6 repelling beads joined by 8 springs

Classical beads a to f move in three dimensions. Each of the springs ab, ad, ae, af, bc, cd, cf, de has the energy r²/2, and each of the 15 pairs of beads adds 1/r, r being their distance. Springs can cross. Enclose the lowest energy E₀.

Bounds are rounded outwards (lower ones down, upper ones up), the best c down, and energies in other dimensions up. Gaps come from the printed bounds.

For any w > 0, 1/r ≥ m(w) − wr²/2 with m = (3/2)w^(1/3), and equality at w = 1/r³. Giving each pair a weight w leaves Σ m(w) plus a quadratic form in the positions, with the matrix Ω = L − L(w), where L is the springs' graph Laplacian and L(w) that of the weights. So Ω ⪰ 0 proves E₀ ≥ Σ m(w).

Equal weights. The degrees are 4, 2, 3, 3, 2, 2, and det(λ − L) = λ(λ − 2)(λ − 3)(λ − 4)(λ² − 7λ + 8). Its lowest nonzero root, 1.4384, must cover the eigenvalue 6w of L(w), so w = 0.2397 (rounded down) and E₀ ≥ 13.97.

Paths. There are 8, 7 pairs at graph distances D = 1, 2. Try w = c/D³. By Cauchy–Schwarz a pair's r² is at most D times the sum of r² along a shortest path, so it loads each spring there by c/D², shared equally among such paths. The loads, divided by c, are
ab af cd: 1 + (7/3)/4 = 1.5833
ae: 1 + 2/4 = 1.5
ad bc cf: 1 + (4/3)/4 = 1.3333
de: 1 + 1/4 = 1.25
Loads up to 1 keep Ω ⪰ 0, so c ≈ 0.6316. The unrounded c gives m ≈ 1.2870, 0.6435 and E₀ ≥ 14.80. Testing Ω directly allows c = 0.7161, for 15.43.

Free weights. E is convex in the Gram matrix of the beads, so its minimum in 5 dimensions is easy to find, and its unrounded distances give the best w, here rounded down.
pairs | D | r | w | m
ab af | 1 | 1.234 | 0.532 | 1.2154
ad | 1 | 1.061 | 0.837 | 1.4136
ae | 1 | 1.167 | 0.628 | 1.2845
bc cf | 1 | 1.133 | 0.687 | 1.3236
cd | 1 | 1.248 | 0.514 | 1.2016
de | 1 | 1.079 | 0.795 | 1.3896
ac | 2 | 1.325 | 0.43 | 1.1322
bd df | 2 | 1.719 | 0.196 | 0.8713
be ef | 2 | 2.214 | 0.0921 | 0.6774
bf | 2 | 1.596 | 0.245 | 0.9386
ce | 2 | 2.156 | 0.0997 | 0.6955
Ω has the diagonal 1.041, 0.248, 0.582, 0.462, 0.293, 0.248, and exact elimination finds only the positive pivots 1.04, 0.04, 0.02, 0.003, 0.001. So E₀ ≥ 16.2310. Weights of 14 digits (<0.01 s) give 16.236955, and with the best of 150 descents in 3D,
16.236955 ≤ E₀ ≤ 16.236956.

Relative to the upper bound, the gap is 14% with equal weights, 8.8% with paths, 5.0% with the best c and under 0.0001% with free weights. The relaxed optimum spans 3 dimensions (numerically), with Σx² = 3.67, 1.27, 0.971 along its principal axes. The best energies found in 1D (18.9166) and in 2D (16.7129) obey the same bound.